⁴³Sc in the f7/2–p3/2 shell model with a Gaussian force, spin 1/2

⁴³Sc is modelled as one proton and two neutrons outside an inert ⁴⁰Ca core, in the finite basis of the orbits 0f7/2 and 1p3/2 at ε = 0 and 2.1 MeV. They interact only through the force v exp(−r₁₂²/b²), for oscillator orbitals of length b, with v = −36, −24, −6 and 15 MeV in triplet-even, singlet-even, triplet-odd and singlet-odd states. Bound E, the lowest of the 6 levels with spin I = 1/2.

Bounds are rounded outwards (lower ones down, upper ones up). Gaps come from the printed numbers.

Diagonal elements of the interaction V, in MeV:
f7/2–f7/2, J = 0…7: −1.77, −0.82, −0.86, −0.80, −0.46, −0.90, −0.36, −2.33
f7/2–p3/2, J = 2…5: −0.58, −1.04, −0.44, −2.30 (T = 0) and −1.09, −0.33, −0.47, −0.22 (T = 1)
p3/2–p3/2, J = 0…3: −1.55, −1.09, −0.61, −2.10
Between J = 0 pairs in f7/2, p3/2, V ≈ [−1.77, −0.55; −0.55, −1.55].

Average over all determinants of protons (f7/2)¹, neutrons (f7/2)². Pair counts times means of the unrounded V, isospin 0 then 1, are (9/8)·(−1.467) + 1.875·(−0.531) for f7/2–f7/2. With Σε = 0, this centroid, taken without regard to spin, is −2.65.

H is the sum over 3 pairs of V + (ε₁ + ε₂)/2, whose lowest eigenvalues, with their (J, T), are at least −2.329 (7, 0), −1.890 (0, 1), −1.829 (5, 0) and −1.169 (3, 0). So E ≥ 3·(−2.329) ≥ −6.99.

Minimizing ⟨H⟩ over two-body density matrices that obey necessary conditions gives a lower bound. Coupled to good angular momentum, the matrix has 30 entries, with ⟨I²⟩ = 3/4 and ⟨T²⟩ ≥ 3/4. D, Q and G require ⟨O†O⟩ ≥ 0 for O = aa, a†a† and a†a, and T1 and T2 require ⟨O†O + OO†⟩ ≥ 0 for a†a†a† and a†a†a, in blocks labelled by the rank and isospin of O. Where a row's optimum clearly violates a block not yet imposed, one is named.
conditions | blocks, largest size | E ≥ | gap | violated eigenvalue | time
D | 12, 3 | −6.04 | 141% | G(7, 0): −0.077 | 10 ms
DQ | 24, 3 | −6.04 | 141% | G(7, 0): −0.077 | 20 ms
DG | 28, 4 | −5.44 | 118% | T2(7/2, 1/2): −0.0066 | 30 ms
DQG | 40, 4 | −5.44 | 118% | T2(7/2, 1/2): −0.0066 | 40 ms
+T1 | 58, 12 | −5.44 | 118% | T2(7/2, 1/2): −0.0066 | 80 ms
+T2 | 79, 34 | −5.37 | 115% | – | 0.3 s
From above, diagonalization (90 states, 30 ms) gives −2.36. So −5.37 ≤ E ≤ −2.36 MeV, with the lower bound from the +T2 row, whose own certificate isn't printed. Gaps to that upper bound are shares of 2.61 MeV, the depth of V's lowest eigenvalue.

In the trial state, the DQG certificate's squares make up its gap of 3.08 MeV (G 56%, D 44%). Of its 16 G blocks, these matter most. Listed, from unrounded values, are the lowest eigenvalue at the DQ optimum, the MeV lost if the block is dropped, its squares' value in the trial state, and the main transitions in its leading square.
block | eigenvalue | loss | value | transitions
(7, 0) | −0.08 | 0.076 | 0.50 | 100% f7/2→f7/2
(5, 0) | −0.08 | 0.049 | 0.29 | 94% f7/2→f7/2, 5% p3/2→f7/2
(3, 0) | −0.05 | 0.027 | 0.72 | 77% f7/2→f7/2, 12% p3/2→p3/2, 10% p3/2→f7/2
(1, 0) | −0.01 | 0.0056 | 0.16 | 74% f7/2→f7/2, 26% p3/2→p3/2

The orbits' occupations (uncertified), and the number of pairs in the fullest J = 0 isotriplet:
optimum | f7/2 | p3/2 | pairs
DQ | 2.90 | 0.10 | 2.16
DQG | 2.85 | 0.15 | 1.60
+T1 | 2.85 | 0.15 | 1.60
+T2 | 2.87 | 0.13 | 1.54
diagonalization | 2.65 | 0.35 | 0

The lowest level of each of these spins, with the same H, has these two lower bounds and upper bound:
I | DQG | +T2 | E ≤
1/2 | −5.44 | −5.37 | −2.36
3/2 | −5.53 | −5.44 | −3.74
5/2 | −5.67 | −5.53 | −2.61
7/2 | −5.84 | −5.65 | −4.94
9/2 | −6.06 | −5.62 | −3.96
11/2 | −6.06 | −5.48 | −4.06
13/2 | −5.79 | −5.32 | −3.44
These figures can't order I = 1/2, 3/2, 5/2, 9/2, 11/2 or 13/2 against I = 7/2.